Bose–Hubbard model on the ladder with unequal legs at filling 3/4

Each site of the infinite ladder with unequal legs (one leg of A sites and one of B sites) holds any number of bosons, n = b†b. An A site (1/2 of all) has 2 AA bonds and 1 rung bond, and a B site has 2 BB bonds and 1 rung bond.
H = −Σ_AA K_ij − 2 Σ_BB K_ij − ½ Σ_rung K_ij + Σ u_i, with K_ij = b_i†b_j + h.c. and u = 3n(n − 1), to which B sites add 3n.
Bound e, the lowest energy per site at mean density ⟨n⟩ = 3/4.

Bounds and percentage ranges are rounded outwards (lower ends down, upper ends up). Gaps and other percentages come from the printed numbers.

Anderson's bound writes H as a sum of overlapping cluster Hamiltonians h, each at least its lowest level. A chemical potential handles the density: replacing u by v = u − 0.4n shifts e by −0.3. Each h conserves N = Σ n, so small N can be diagonalized (levels at or near the minimum are rounded down, to certified floors). For the tail of large N, h is bounded by a sum of one-site floors, since ±K_ij ≤ n_i + n_j.
An AA bond has h = −K₁₂ + 0.4(v₁ + v₂). On |1, 1⟩, |2, 0⟩ (symmetrized) it is [−0.32, −2; −2, 2.08]. For N = 0…2 the lowest levels are 0, −1.16, −1.4524. For whole n the floor is 1.2n² − 2.36n ≥ n − 2.16 on each end, so h ≥ N − 4.32, which is at least −1.32 from N = 3 on.
A BB bond has h = −2K₁₂ + (4/9)(v₁ + v₂). On |1, 1⟩, |2, 0⟩ (symmetrized) it is [104/45, −4; −4, 224/45]. For N = 0…2 the lowest levels are 0, −0.8445, −0.572. For whole n the floor is (4/3)n² − (98/45)n ≥ 2n − 136/45 on each end, so h ≥ 2N − 272/45, which is at least −0.0445 from N = 3 on.
A rung bond, from A to B, has h = −½K₁₂ + 0.2v₁ + (1/9)v₂. On |0, 2⟩, |1, 1⟩, |2, 0⟩ it is [56/45, −½√2, 0; −½√2, 47/225, −½√2; 0, −½√2, 1.04]. For N = 0…2 the lowest levels are 0, −0.428, −0.4299. For whole n the floor is 0.6n² − 1.18n ≥ 0.6n − 1.18 on A and (1/3)n² − (49/90)n ≥ 0.6n − 43/45 on B, so h ≥ 0.6N − 961/450, which is at least −0.3356 from N = 3 on.
So e ≥ 0.3 + 1/2 × (−1.4524) + 1/2 × (−0.8445) + 1/2 × (−0.4299) ≥ −1.064.

For the star of bonds around an A site, let h be 0.57u − 0.47n at the centre, plus the mean of 0.35u − 0.15n − K over its 2 AA neighbours, plus 0.06u − 0.13n − 0.24K for its rung neighbour. For N = 0…7 the lowest levels are 0, −1.041, −1.485, −1.6639, −1.655, −1.404, −0.952, −0.301. For whole n the floor is 1.71n² − 3.42n ≥ 0.6n − 2.31 on the centre, 0.525n² − 1.1n ≥ 0.6n − 1.3 on each of 2 tips and 0.18n² − 0.37n ≥ 0.6n − 1.29 on one tip, so h ≥ 0.6N − 6.2, which is at least −1.4 from N = 8 on.
For the star of bonds around a B site, let h be 0.58u − 0.58n at the centre, plus the mean of 0.36u + 0.13n − 2K over its 2 BB neighbours, plus 0.08u + 0.04n − 0.26K for its rung neighbour. For N = 0…6 the lowest levels are 0, −0.602, −0.8001, −0.7999, −0.554, −0.083, 0.633. For whole n the floor is 1.74n² − 2.84n ≥ 0.6n − 1.7 on the centre, 0.54n² − 0.935n ≥ 0.6n − 0.995 on each of 2 tips and 0.24n² − 0.46n ≥ 0.6n − 1.16 on one tip, so h ≥ 0.6N − 4.85, which is at least −0.65 from N = 7 on.
The stars add up to H with u replaced by u − 0.58n, so e ≥ 0.435 + 1/2 × (−1.6639) + 1/2 × (−0.8001) ≥ −0.797.

Trial states bound e from above. The best Gutzwiller product of one-site states that was found has probabilities P(0), P(1), … ≈ 0.231, 0.650, 0.115, 0.004, <0.001, … with |⟨b⟩| = 0.81 on A, and 0.471, 0.454, 0.072, 0.003, <0.001, … with |⟨b⟩| = 0.75 on B. From its unrounded amplitudes, on-site energy 1.5423 and hopping −2.0757 give e ≤ −0.533. Products of clusters of 2 sites, holding 1/2 of the AA bonds and 1/2 of the BB bonds, give −0.572. Matrix-product states of bond dimension 2, 4, 8 and 12 give −0.596, −0.644, −0.653 and −0.654.

In the table, a cluster's bonds first have equal weights within a class, each with its share of its ends. Then each u, n and bond gets its own weight. The chemical potential is optimized for every entry. Sectors up to the listed N are certified one by one, on symmetric states, which hold the lowest level by Perron–Frobenius. A double star is a bond and every bond that touches it. 'With all neighbours' adds every adjacent site, and all bonds among them. A ball of radius 2 has the sites within two steps of one, and their bonds. Gaps from the reweighted bounds to −0.654 are relative to T = 2.10, the size of the hopping energy in the matrix-product state.
clusters | sites | N ≤ | states in the largest sector | e ≥ (equal) | e ≥ (reweighted) | gap | seconds
bonds | 2, 2, 2 | 24 | 25 | −1.064 | −1.025 | 18% | 0.2
stars | 4, 4 | 7 | 70 | −0.813 | −0.796 | 6.8% | 0.2
4-rings | 4 | 7 | 60 | −0.899 | −0.899 | 12% | 0.03
double stars | 6, 6, 6 | 12 | 3108 | −0.761 | −0.736 | 3.9% | 2
two 4-rings on one bond | 6 | 10 | 1547 | −0.753 | −0.745 | 4.3% | 0.3
bonds with all neighbours | 6, 6, 6 | 12 | 3164 | −0.764 | −0.736 | 3.9% | 3
balls of radius 2 | 8, 8 | 15 | 85602 | −0.726 | −0.706 | 2.5% | 57
4-rings with all neighbours | 8 | 15 | 85272 | −0.730 | −0.713 | 2.8% | 20

For the balls of radius 2, leaving the weights of n, of u or of the bonds unoptimized gives −0.710, −0.720 or −0.721. With all weights free, also making equivalent sites agree on every P(n) up to n = 4 adds nothing visible. Thus −0.706 ≤ e ≤ −0.654, and the Gutzwiller bound is too high by 5.7% to 8.3% of T.

With the hopping scaled by s, using reweighted bonds with all neighbours:
s | e ≥ | Gutzwiller e ≤ | its largest |⟨b⟩|
1/4 | 0.525 (limited by the tail) | 0.599 | 0.58
1/2 | 0.198 | 0.352 | 0.64
3/4 | −0.230 | −0.045 | 0.75
5/4 | −1.292 | −1.074 | 0.83
3/2 | −1.882 | −1.652 | 0.83
2 | −3.132 | −2.879 | 0.88
As e is concave in s, the true hopping energy at s = 1 is at least (−1.882 + 0.654)/0.5 = −2.456 and at most (−0.654 − 0.198)/0.5 = −1.704.